Anticommutation bounds for the XY model in a field on a 10-site fragment of the honeycomb lattice

With Pauli matrices X, Y, Z on 10 sites, H is the sum of
4XᵢXⱼ + YᵢYⱼ on i–j = 1–3, 2–3, 2–5, 3–6, 4–5, 4–7, 5–8, 7–9, 8–10, 9–10
−Zᵢ on every site
Bound its lowest eigenvalue E₀.

Bounds, including those on the stars' eigenvalues, are rounded outwards (lower ones down, upper ones up). Percentages come from the printed bounds.

The 30 terms alone give E₀ ≥ −10×4 − 20×1 = −60. If strings P anticommute in pairs, (Σ cP)² = Σ c². Split H into such groups, and add up their minima:
  4X₁X₃ + Y₃Y₆ − Z₃ ≥ −√18
  Y₁Y₃ − Z₁ ≥ −√2
  4X₂X₃ + Y₂Y₅ − Z₂ ≥ −√18
  Y₂Y₃ + 4X₂X₅ ≥ −√17
  4X₃X₆ − Z₆ ≥ −√17
  4X₄X₅ + Y₄Y₇ − Z₄ ≥ −√18
  Y₄Y₅ + 4X₅X₈ − Z₅ ≥ −√18
  4X₄X₇ + Y₇Y₉ − Z₇ ≥ −√18
  Y₅Y₈ + 4X₈X₁₀ − Z₈ ≥ −√18
  4X₇X₉ + Y₉Y₁₀ − Z₉ ≥ −√18
  Y₈Y₁₀ + 4X₉X₁₀ − Z₁₀ ≥ −√18
So E₀ ≥ −8×√18 − √2 − 2×√17 ≥ −43.602.

Halving some terms between two groups does better:
  2X₁X₃ + Y₃Y₆ − 0.5Z₃ ≥ −√5.25
  2X₁X₃ − Z₁ ≥ −√5
  Y₁Y₃ + 2X₃X₆ − 0.5Z₃ ≥ −√5.25
  4X₂X₃ + Y₂Y₅ − 0.5Z₂ ≥ −√17.25
  Y₂Y₃ + 4X₂X₅ − 0.5Z₂ ≥ −√17.25
  2X₃X₆ − Z₆ ≥ −√5
  4X₄X₅ + Y₄Y₇ − Z₄ ≥ −√18
  Y₄Y₅ + 4X₅X₈ − Z₅ ≥ −√18
  4X₄X₇ + Y₇Y₉ − Z₇ ≥ −√18
  Y₅Y₈ + 4X₈X₁₀ − Z₈ ≥ −√18
  4X₇X₉ + Y₉Y₁₀ − Z₉ ≥ −√18
  Y₈Y₁₀ + 4X₉X₁₀ − Z₁₀ ≥ −√18
So E₀ ≥ −2×√5.25 − 2×√5 − 2×√17.25 − 6×√18 ≥ −42.818.

Or split H into stars, each with the field on a site and half of each of its bonds. Their lowest eigenvalues are at least −2.693 for {1,6}, −4.243 for {2,4,7,8,9,10} and −6.187 for {3,5}, so E₀ ≥ −43.218.

From above, take a stabilizer state with X₁X₃ = X₂X₃ = X₂X₅ = X₃X₆ = X₄X₅ = X₄X₇ = X₅X₈ = X₇X₉ = X₈X₁₀ = −1. Then X₉X₁₀ = X₄X₅·X₄X₇·X₅X₈·X₇X₉·X₈X₁₀ = −1. The other 20 terms average 0, as each anticommutes with one of these (Y₁Y₃ with X₂X₃, Y₂Y₃ with X₁X₃, Y₂Y₅ with X₂X₃, Y₃Y₆ with X₁X₃, Y₄Y₅ with X₂X₅, Y₄Y₇ with X₄X₅, Y₅Y₈ with X₂X₅, Y₇Y₉ with X₄X₇, …). So E₀ ≤ −10×4 = −40.

Diagonalization certifies −41.20107 ≤ E₀ ≤ −41.20106. Relative to that upper bound, the groups are 3.9% off, the stars 4.9% and the stabilizer state 2.9%. A moment bound minimizes ⟨H⟩ requiring only ⟨O†O⟩ ≥ 0, for O in the span of 1 and:
  the 30 single Paulis (82 moments after symmetry): E₀ ≥ −50.001, 21% off
  the 30 terms, knowing only which anticommute (Lovász): E₀ ≥ −42.575, 3.3% off
  the terms, with their true products (189 moments): E₀ ≥ −42.417, 3.0% off
  + all strings on a site or bond (588 moments, 0.5 s): E₀ ≥ −41.344, 0.35% off
  + products of touching terms (1060 moments, 1 s): E₀ ≥ −41.218, 0.041% off
  + products of any two terms (4543 moments, 78 s): E₀ ≥ −41.2011, <0.001% off

Uncertified means of each type of term:
term | Lovász | last relaxation | a ground state
XX | −0.940 | −0.971 | −0.971
YY | −0.254 | −0.106 | −0.106
Z | 0.244 | 0.130 | 0.130